Temple's inequality for the transverse-field Ising model on a square pyramid

The bonds ⟨ij⟩ are 1–2, 1–4, 1–5, 2–3, 2–5, 3–4, 3–5, 4–5. With Pauli matrices, H = Σ J ZᵢZⱼ − Σ h Xᵢ. Enclose the lowest eigenvalue E₀ for
  (a) J = 1; h = 2
  (b) J = −3 on 1–2, 1–4, 2–3, 3–4 and −1 elsewhere; h = 4 on site 5 and 2 elsewhere
  (c) J = 1; h = 1

Bounds on energies and overlaps are rounded outwards (lower ones down, upper ones up). Percentages come from the rounded numbers as printed.

(a) No off-diagonal element is positive, so by Perron–Frobenius some ground state is nonnegative and has every symmetry. Up to the site permutations (1 2 3 4) and (1 3), and flipping all spins, the amplitudes (with their weights) are ψ₁ on ↑↑↑↑↑ (2), ψ₂ on ↓↑↑↑↑ (8), ψ₃ on ↑↑↑↑↓ (2), ψ₄ on ↓↓↑↑↑ (8), ψ₅ on ↓↑↓↑↑ (4), ψ₆ on ↓↑↑↑↓ (8). The weight w counts the configurations that share an amplitude. H is symmetric for the squared norm Σ wψ², and ⟨H⟩ = Σ wψ(Hψ)/Σ wψ². On the amplitudes, H acts as
  (Hψ)₁ = 8ψ₁ − 8ψ₂ − 2ψ₃
  (Hψ)₂ = −2ψ₁ + 2ψ₂ − 4ψ₄ − 2ψ₅ − 2ψ₆
  (Hψ)₃ = −2ψ₁ − 8ψ₆
  (Hψ)₄ = −4ψ₂ − 2ψ₄ − 4ψ₆
  (Hψ)₅ = −4ψ₂ − 6ψ₅ − 4ψ₆
  (Hψ)₆ = −2ψ₂ − 2ψ₃ − 4ψ₄ − 2ψ₅ − 2ψ₆

Delete row and column 6. What is left maps (1, 1, 1, 1, 2) to (−2, −8, −2, −6, −16), so none of its levels is below the smallest entry-by-entry ratio of the second vector to the first (Barta). By interlacing, the second level of these equations is at least β = −8. Then ⟨(H − E₀)(H − β)⟩ ≥ 0 gives E₀ ≥ ⟨H⟩ − σ²/(β − ⟨H⟩), for a state of variance σ² with ⟨H⟩ < β (Temple), while E₀ ≤ ⟨H⟩.

ψ = (1, 2, 2, 2, 4, 3) has Hψ = (−12, −20, −26, −24, −44, −30), and
  ⟨ψ|ψ⟩ = 2 + 32 + 8 + 32 + 64 + 72 = 210
  ⟨ψ|Hψ⟩ = −24 − 320 − 104 − 384 − 704 − 720 = −2256
  ⟨Hψ|Hψ⟩ = 288 + 3200 + 1352 + 4608 + 7744 + 7200 = 24392
So ⟨H⟩ = −2256/210 = −376/35 ≤ −10.7428 and σ² = 24392/210 − (2256/210)² ≈ 0.7434. In terms of the three sums, Temple's bound is (β⟨ψ|Hψ⟩ − ⟨Hψ|Hψ⟩)/(β⟨ψ|ψ⟩ − ⟨ψ|Hψ⟩), so E₀ ≥ [−8·(−2256) − 24392]/[−8·210 + 2256] = −793/72 ≥ −11.0139.

ψ = (4, 7, 9, 8, 15, 11) has Hψ = (−42, −78, −96, −88, −162, −116), and
  ⟨ψ|ψ⟩ = 32 + 392 + 162 + 512 + 900 + 968 = 2966
  ⟨ψ|Hψ⟩ = −336 − 4368 − 1728 − 5632 − 9720 − 10208 = −31992
  ⟨Hψ|Hψ⟩ = 3528 + 48672 + 18432 + 61952 + 104976 + 107648 = 345208
So ⟨H⟩ = −31992/2966 ≤ −10.7862 and σ² = 345208/2966 − (31992/2966)² ≈ 0.0453. Then E₀ ≥ [−8·(−31992) − 345208]/[−8·2966 + 31992] ≥ −10.8026. This state's squared overlap with the ground state is at least (β − ⟨H⟩)/(β − E₀) (Eckart), and so by the lower bound at least 0.994.

Hence −10.8026 ≤ E₀ ≤ −10.7862, a gap of 0.24% of the trial energy's depth below the best unsymmetrized configuration (at −4). Numerically (uncertified) E₀ ≈ −10.7904, so the lower bound has 74% of the slack.

(b) Now
  (Hψ)₁ = −16ψ₁ − 8ψ₂ − 4ψ₃
  (Hψ)₂ = −2ψ₁ − 2ψ₂ − 4ψ₄ − 2ψ₅ − 4ψ₆
  (Hψ)₃ = −4ψ₁ − 8ψ₃ − 8ψ₆
  (Hψ)₄ = −4ψ₂ − 4ψ₄ − 4ψ₆
  (Hψ)₅ = −4ψ₂ + 8ψ₅ − 4ψ₆
  (Hψ)₆ = −4ψ₂ − 2ψ₃ − 4ψ₄ − 2ψ₅ + 2ψ₆

Delete row and column 1. What is left maps (1, 2, 1, 1, 1) to (−12, −24, −12, 0, −12), so β = −12.

ψ = (4, 1, 2, 0, 0, 0) has Hψ = (−80, −10, −32, −4, −4, −8), and
  ⟨ψ|ψ⟩ = 32 + 8 + 8 = 48
  ⟨ψ|Hψ⟩ = −640 − 80 − 128 = −848
  ⟨Hψ|Hψ⟩ = 12800 + 800 + 2048 + 128 + 64 + 512 = 16352
So ⟨H⟩ = −848/48 = −53/3 ≤ −17.6666 and σ² = 16352/48 − (848/48)² ≈ 28.5556. Then E₀ ≥ [−12·(−848) − 16352]/[−12·48 + 848] = −386/17 ≥ −22.7059.

ψ = (14, 2, 6, 1, 0, 1) has Hψ = (−264, −40, −112, −16, −12, −22), and
  ⟨ψ|ψ⟩ = 392 + 32 + 72 + 8 + 8 = 512
  ⟨ψ|Hψ⟩ = −7392 − 640 − 1344 − 128 − 176 = −9680
  ⟨Hψ|Hψ⟩ = 139392 + 12800 + 25088 + 2048 + 576 + 3872 = 183776
So ⟨H⟩ = −9680/512 = −605/32 ≤ −18.9062 and σ² = 183776/512 − (9680/512)² ≈ 1.4912. Then E₀ ≥ [−12·(−9680) − 183776]/[−12·512 + 9680] = −4226/221 ≥ −19.1222. This state's squared overlap with the ground state is at least 0.969.

Hence −19.1222 ≤ E₀ ≤ −18.9062, a gap of 7.4% of the trial energy's depth below the best unsymmetrized configuration (at −16). Numerically E₀ ≈ −18.9749, so the lower bound has 68% of the slack.

(c) Now
  (Hψ)₁ = 8ψ₁ − 4ψ₂ − ψ₃
  (Hψ)₂ = −ψ₁ + 2ψ₂ − 2ψ₄ − ψ₅ − ψ₆
  (Hψ)₃ = −ψ₁ − 4ψ₆
  (Hψ)₄ = −2ψ₂ − ψ₄ − 2ψ₆
  (Hψ)₅ = −2ψ₂ − 5ψ₅ − 2ψ₆
  (Hψ)₆ = −ψ₂ − ψ₃ − 2ψ₄ − ψ₅ − 2ψ₆

Delete row and column 5. What is left maps (1, 2, 4, 3, 4) to (−4, −7, −17, −15, −20), so β = −5.

ψ = (0, 1, 1, 1, 4, 2) has Hψ = (−5, −6, −8, −7, −26, −12), and
  ⟨ψ|ψ⟩ = 8 + 2 + 8 + 64 + 32 = 114
  ⟨ψ|Hψ⟩ = −48 − 16 − 56 − 416 − 192 = −728
  ⟨Hψ|Hψ⟩ = 50 + 288 + 128 + 392 + 2704 + 1152 = 4714
So ⟨H⟩ = −728/114 = −364/57 ≤ −6.3859 and σ² = 4714/114 − (728/114)² ≈ 0.5703. Then E₀ ≥ [−5·(−728) − 4714]/[−5·114 + 728] = −537/79 ≥ −6.7975.

ψ = (1, 3, 4, 3, 13, 6) has Hψ = (−8, −20, −25, −21, −83, −38), and
  ⟨ψ|ψ⟩ = 2 + 72 + 32 + 72 + 676 + 288 = 1142
  ⟨ψ|Hψ⟩ = −16 − 480 − 200 − 504 − 4316 − 1824 = −7340
  ⟨Hψ|Hψ⟩ = 128 + 3200 + 1250 + 3528 + 27556 + 11552 = 47214
So ⟨H⟩ = −7340/1142 = −3670/571 ≤ −6.4273 and σ² = 47214/1142 − (7340/1142)² ≈ 0.0328. Then E₀ ≥ [−5·(−7340) − 47214]/[−5·1142 + 7340] = −5257/815 ≥ −6.4504. This state's squared overlap with the ground state is at least 0.984.

Hence −6.4504 ≤ E₀ ≤ −6.4273, a gap of 0.95% of the trial energy's depth below the best unsymmetrized configuration (at −4). Numerically E₀ ≈ −6.4336, so the lower bound has 73% of the slack.